Barta bounds for the even (0,1) level of charges 3 and 1 in a plane at R = 0.6

An electron in ℝ² has H = −½Δ − 3/r_A − 1/r_B in atomic units, with A and B fixed 0.6 apart. With ξ = (r_A+r_B)/0.6 and η = (r_B−r_A)/0.6, the even (0,1) state is f(ξ)g(η), where f has no node and g has one node. We enclose its energy E without any integral.

Bounds are rounded outwards (lower ones down, upper ones up). Gaps come from the printed bounds.

For E = −(50/9)p², 2r_Ar_B(H−E) acts on fg as the sum of
X = −(ξ²−1)∂² − ξ∂ + p²(ξ²−1) − 2.4ξ and Y = −(1−η²)∂² + η∂ + p²(1−η²) − 1.2η.
X's lowest eigenvalue α and Y's second β grow with p and cancel at this level, so α + β ≥ 0 at some p proves E ≥ −(50/9)p². Barta's inequality, applied between the nodes, keeps them within the ranges of Xf/f and Yg/g for trial functions with the right numbers of nodes. These ratios have poles unless Xf and Yg vanish at the nodes.

From below, take p = 1.0045, t = (ξ−1)/(ξ+1) in [0,1), and f = (ξ+1)^(0.695) e^(−1.0045ξ)h(t). Then Xf/f has the term (2.009×1.195 − 2.4)ξ ≥ 0.000755, and the rest is −1.7438 − 0.1355t − [t(1−t)²h″ + (0.5 − 4.628t + 0.11t²)h′]/h. Put h = exp(∫v dt) with v = 0.03. That makes the rest
−1.7588 + 0.0024t − 0.0015t² − 0.0009t³,
whose turning and end values are −1.7588 at t = 0, −1.7580 at 0.54 and −1.7587 at 1. Adding the ξ term's 0.000755, α ≥ −1.758.
Put g = (η−0.59)exp(∫v dη) with v = ℓ + (η−0.59)(0.216 − 0.028η), where ℓ ≈ 0.4525 has the least degree that makes Yg vanish at 0.59. Then Yg/g = 1.0090 − 1.2η − 1.0090η² − (1−η²)(0.3382 + 0.0952η + 0.0359η² − 0.0130η³ + 0.0008η⁴) + η(0.3251 + 0.2325η − 0.028η²) − (−1.1020 − 0.9610η − 0.432η² + 0.056η³), the last bracket coming from differentiating the factor (η−0.59). That is
1.7728 − 0.0090η − 0.0422η² + 0.0242η³ + 0.0351η⁴ − 0.0130η⁵ + 0.0008η⁶,
whose turning and end values are 1.7644 at η = −1, 1.7594 at −0.82, 1.7733 at −0.10, 1.7604 at 0.69 and 1.7686 at 1. So β ≥ 1.759, α + β ≥ 0.001, and E ≥ −(50/9)(1.0045)² ≥ −5.606. Here and below, coefficients are shown rounded, but each step and value uses the exact ones.

From above, take p = 0.998, and f = (ξ+1)^(0.702) e^(−0.998ξ)h(t). Then Xf/f has the term (1.996×1.202 − 2.4)ξ ≤ −0.000808, and the rest is −1.7522 − 0.1418t − [t(1−t)²h″ + (0.5 − 4.588t + 0.096t²)h′]/h. Put h = exp(∫v dt) with v = 0.031. That makes the rest
−1.7677 − 0.0005t − 0.0011t² − 0.001t³,
which runs from −1.7677 at t = 0 to −1.7702 at 1. Adding the ξ term's −0.000808, α ≤ −1.768.
Put g = (η−0.589)exp(∫v dη) with v = ℓ + (η−0.589)(0.219 − 0.022η), where ℓ ≈ 0.4509 has the least degree that makes Yg vanish at 0.589. Then Yg/g = 0.9960 − 1.2η − 0.9960η² − (1−η²)(0.3356 + 0.1054η + 0.0396η² − 0.0102η³ + 0.0005η⁴) + η(0.3219 + 0.2320η − 0.022η²) − (−1.0932 − 0.9459η − 0.438η² + 0.044η³)
= 1.7536 − 0.0375η − 0.0301η² + 0.0496η³ + 0.0392η⁴ − 0.0102η⁵ + 0.0005η⁶,
whose turning and end values are 1.7613 at η = −1, 1.7585 at −0.83, 1.7617 at −0.41, 1.7352 at 0.57 and 1.7650 at 1. So β ≤ 1.765, α + β ≤ −0.003, and E ≤ −(50/9)(0.998)² ≤ −5.533.

At p = 1.0045, α's floor −1.758 becomes −1.88 without the coefficient 0.03. At p = 1.0045, β's floor 1.759 becomes 1.44 with the node 0.59 at 0.54, 1.66 with the node 0.59 at 0.64, 1.42 without the coefficient 0.216 and 1.719 without the coefficient −0.028. Without (ξ+1)^(0.695), Xf/f would fall like −1.3955ξ and give no bound.

Tuning p, the nodes and the polynomials in the two exponents, of the listed degrees in t and η, gives these bounds on E. It starts from a fit to the finite-difference results below. The slack is how far the floors lie under α and β at the true p.
degrees | lower | upper | gap/(−E) | slack under α, β | time
0, 1 | −8.07 | −4.18 | 70% | 0.1, 0.3 | 80 ms
0, 2 | −6.11 | −5.44 | 12% | 0.1, 0.03 | 90 ms
1, 3 | −5.598 | −5.564 | 0.61% | 0.0002, 0.004 | 0.1 s
1, 4 | −5.5798 | −5.5736 | 0.11% | 0.0002, 0.0005 | 80 ms
2, 5 | −5.57681 | −5.57644 | 0.0066% | 1×10⁻⁵, 3×10⁻⁵ | 0.1 s
3, 7 | −5.5765961 | −5.5765894 | 0.00012% | <10⁻⁶, <10⁻⁶ | 0.2 s

Finite differences, uncertified, give E ≈ −5.57659 and α = −β ≈ −1.762, with g vanishing at η ≈ 0.589.